A wire network of eight cells at flux 1/6 per square

· 1 2 · ·
1 1 1 · ·
· 1 3 · ·
4 5 3 6 7
4 4 · 8 ·

Equal digits mark the unit squares of one cell, and thin wires follow the cells' outlines. With f = 1/6 flux quanta per square, bound the lowest eigenvalue λ of (−i d/ds − a)², where a is the vector potential along a wire and junctions are Kirchhoff. In a superconductor, λ sets the Little–Parks shift of Tc.

Bounds are rounded outwards (lower ones down, upper ones up). Percentages come from the printed bounds.

From the picture's lower left corner, the junctions are at A(2, 5), B(3, 4), C(3, 3), D(1, 2), E(2, 2), F(3, 2), G(4, 2), H(2, 1), I(3, 1), J(4, 1). A ring of length P whose flux is δ from an integer costs at least (2πδ/P)². Share out each wire's kinetic energy among rings:

cells enclosed | wires | P | flux | level | share | share×level ≥
2 | AB AB′ | 4 | 1/6 | π²/144 | 1/2 | 0.0342
7 | GJ GJ′ | 4 | 1/6 | π²/144 | 1/2 | 0.0342
8 | IJ IJ′ | 4 | 1/6 | π²/144 | 1/2 | 0.0342
3, 5 | CE CF DE DH FI HI | 8 | 1/2 | π²/64 | 1/4 | 0.0385
4, 5 | DE DH′ EH | 8 | 2/3 | π²/144 | 3/4 | 0.0514
1, 4, 5 | AB′ AD BC CE DH′ EH | 18 | 3/2 | π²/324 | 1/4 | 0.0076
6, 7, 8 | FG FI GJ′ IJ′ | 8 | 1/2 | π²/64 | 1/4 | 0.0385
1, 2, 3, 5 | AB AD BC CF DH FI HI | 14 | 3/2 | π²/196 | 1/2 | 0.0251
1, 3, 5, 6 | AB′ AD BC CF DH FG GJ HI IJ | 16 | 3/2 | π²/256 | 1/4 | 0.0096

No wire's shares may exceed 1 in all, and each wire collects share×level from every ring through it. The phase θ is for later.

wire | cells beside it | ℓ | θ = 2πf∫x dy | share used | cost per probability
AB | 2 | 2 | −π | 1 | 0.0342 + 0.0251 = 0.0593
AB′ | 1, 2 | 2 | −2π/3 | 1 | 0.0342 + 0.0076 + 0.0096 = 0.0514
AD | 1 | 6 | −2π/3 | 1 | 0.0076 + 0.0251 + 0.0096 = 0.0423
BC | 1 | 1 | −π | 1 | 0.0076 + 0.0251 + 0.0096 = 0.0423
CE | 1, 3 | 2 | −2π/3 | 1/2 | 0.0385 + 0.0076 = 0.0461
CF | 3 | 1 | −π | 1 | 0.0385 + 0.0251 + 0.0096 = 0.0732
DE | 1, 5 | 1 | 0 | 1 | 0.0385 + 0.0514 = 0.0899
DH | 4, 5 | 2 | −π/3 | 1 | 0.0385 + 0.0251 + 0.0096 = 0.0732
DH′ | 4 | 6 | 2π/3 | 1 | 0.0514 + 0.0076 = 0.0590
EH | 3, 5 | 1 | −2π/3 | 1 | 0.0514 + 0.0076 = 0.0590
FG | 6 | 1 | 0 | 1/2 | 0.0385 + 0.0096 = 0.0481
FI | 3, 6 | 1 | −π | 1 | 0.0385 + 0.0385 + 0.0251 = 0.1021
GJ | 6, 7 | 1 | −4π/3 | 3/4 | 0.0342 + 0.0096 = 0.0438
GJ′ | 7 | 3 | −5π/3 | 3/4 | 0.0342 + 0.0385 = 0.0727
HI | 3 | 1 | 0 | 1 | 0.0385 + 0.0251 + 0.0096 = 0.0732
IJ | 6, 8 | 1 | 0 | 3/4 | 0.0342 + 0.0096 = 0.0438
IJ′ | 8 | 3 | π/3 | 3/4 | 0.0342 + 0.0385 = 0.0727

The cheapest wire bounds the whole, so λ ≥ 0.0423, set by AD and BC. From above, London's trial state has constant modulus. If its phase winds (1, 0, 0, 1, 0, 0, 0, 0) times around the cells, its loop currents 2πj obey Kirchhoff's equations, with lengths as resistances and winding − flux as the source:

12j₁ − 2j₂ − 2j₃ − j₅ = 1 − 5/6
−2j₁ + 4j₂ = −1/6
−2j₁ + 6j₃ − j₅ − j₆ = −1/3
8j₄ − 2j₅ = 1 − 1/2
−j₁ − j₃ − 2j₄ + 4j₅ = −1/6
−j₃ + 4j₆ − j₇ − j₈ = −1/6
−j₆ + 4j₇ = −1/6
−j₆ + 4j₈ = −1/6

Thus j ≈ (−0.0107, −0.0470, −0.0812, 0.0530, −0.0382, −0.0946, −0.0653, −0.0653), and Σj×(right side) ≈ 0.1035. Times 4π², over the total length 35, this gives λ ≤ 0.1168. The windings (1, 0, 0, 0, 0, 0, 0, 0) give the next-lowest value, 0.1607.

Solving on each wire gives an exact count. The levels below k² number Σ⌊kℓ/π⌋ plus the negative pivots of the Hermitian matrix with diagonal Σ cot kℓ and off-diagonals −Σexp(iθ)/sin kℓ.

Here every kℓ is below π, so only the pivots count.

k | pivots, A to J | count
0.2767 | 3.15, 3.31, 4.61, 4.01, 3.72, 5.91, 5.69, 1.57, 2.02, 0.070 | 0
0.2768 | 3.15, 3.31, 4.61, 4.01, 3.71, 5.90, 5.69, 1.55, 1.90, −0.189 | 1

The count gives 0.076562 ≤ λ ≤ 0.076619. The rings reach 55% of that upper bound, and London's exceeds it by 52%.

The three methods at this and other fields:

flux f | rings' bound, best shares | λ | London's bound | windings
1/16 | 0.0210 | 0.0407 to 0.0408 | 0.0456 | (0, 0, 0, 0, 0, 0, 0, 0)
1/8 | 0.0345 | 0.0658 to 0.0659 | 0.0888 | (1, 0, 0, 0, 0, 0, 0, 0)
1/6 | 0.0434 | 0.076562 to 0.076619 | 0.117 | (1, 0, 0, 1, 0, 0, 0, 0)
3/16 | 0.0411 | 0.0802 to 0.0803 | 0.140 | (1, 0, 0, 1, 0, 0, 0, 0)
1/4 | 0.0487 | 0.0902 to 0.0903 | 0.152 | (1, 0, 1, 1, 0, 0, 0, 0)
3/8 | 0.0297 | 0.115 to 0.116 | 0.251 | (2, 0, 1, 1, 0, 1, 0, 0)
1/2 | 0.0629 | 0.125 to 0.126 | 0.315 | (2, 1, 1, 1, 1, 0, 1, 1)